Relaxation rate of a birth–death process with stimulated and spontaneous emission

A count n = 0, 1, 2, … rises by one at rate b(n) = 4(n + 1) (stimulated and spontaneous emission) and falls by one at rate d(n) = 0.5n(n + 6) + 0.5 min(n, 6) (recombination with an excess partner + service). Bound the generator's gap Δ, with no cut-off on n.

Bounds are rounded outwards (lower ones down, upper ones up), and the constant B in Hardy's inequality is rounded up. Percentages come from the printed bounds.

For any observable f, the differences f(n+1) − f(n) decay under a tridiagonal matrix whose row n is −d(n), a(n) = b(n) + d(n+1), −b(n+1). Constants drop out, so its lowest level is Δ. A positive trial vector with successive ratios v(n) gives Chen's Barta-type bound Δ ≥ inf κ(n), κ = a(n) − d(n)/v(n−1) − b(n+1)v(n).
With v = 1, κ = n − 0.5 for n ≥ 6, and runs 0, 1, 2, 3, 4, 5, …. Its least value is at n = 0, and gives no bound.

From π(n+1)/π(n) = b(n)/d(n+1), the equilibrium π runs 0.2030, 0.2030, 0.1804, 0.1444, 0.1050, 0.0700, 0.0431, 0.0249, 0.0135, 0.0069, 0.0033, …, with median 2. Hardy's inequality gives Δ ≥ 1/(4B), where B is the largest product of a tail's probability and the resistance Σ1/(πb) between it and the median. From the unrounded π, the largest on each side are 0.2030 × 1.847 for n ≤ 0 and 0.2692 × 0.8948 for n ≥ 4. So Δ ≥ 1/(4 × 0.375) ≥ 0.666.

To force κ ≥ x, take p(n) = b(n+1)v(n) from the pivots p(n) = a(n) − x − b(n)d(n)/p(n−1):
n | b | d | a | p at x = 2.5, rounded down | at 2.51, up
0 | 4 | 0 | 8 | 5.5 | 5.49
1 | 8 | 4 | 17 | 8.6818 | 8.6613
2 | 12 | 9 | 27 | 12.06 | 12.021
3 | 16 | 15 | 38 | 15.599 | 15.525
4 | 20 | 22 | 50 | 19.293 | 19.149
5 | 24 | 30 | 63 | 23.18 | 22.891
6 | 28 | 39 | 76.5 | 26.89 | 26.286
7 | 32 | 48.5 | 91 | 30.783 | 29.448
8 | 36 | 59 | 106.5 | 35 | 31.863
9 | 40 | 70.5 | 123 | 39.928 | 31.987
10 | 44 | 83 | 140.5 | 46.535 | 23.819
11 | 48 | 96.5 | 159 | 56.962 | −37.976
12 | 52 | 111 | 178.5 | – | –
As p(11) ≥ b(12), continue with v = 1. Then κ(12 + j) − 2.5 ≥ j + 9 ≥ 0, so Δ ≥ 2.5. The pivot −37.976 shows that a finite block has a level at or below 2.51, so Δ ≤ 2.51.

The same two tests, with x optimized:
pivots kept | tail v | Δ ≥ | Δ ≤ | width over the best upper bound | seconds
3 | 1 | 1.22 | 4.10 | 115% | 0.03
5 | 1 | 2.05 | 3.08 | 41% | 0.02
8 | 1 | 2.450 | 2.61 | 6.4% | 0.02
10 | 1 | 2.4934 | 2.530 | 1.5% | 0.02
13 | 1 | 2.50239 | 2.5051 | 0.11% | 0.02
15 | 1 | 2.50285 | 2.50321 | 0.014% | 0.03
18 | 1 | 2.50290 | 2.50293 | 0.0012% | 0.03

So 2.50290 ≤ Δ ≤ 2.50293, a width of 0.0012% of the upper bound. Hardy reaches 27% of that bound. The test function n has ⟨b⟩/Var n ≈ 13.7/4.61, about 1.19 times that bound (uncertified).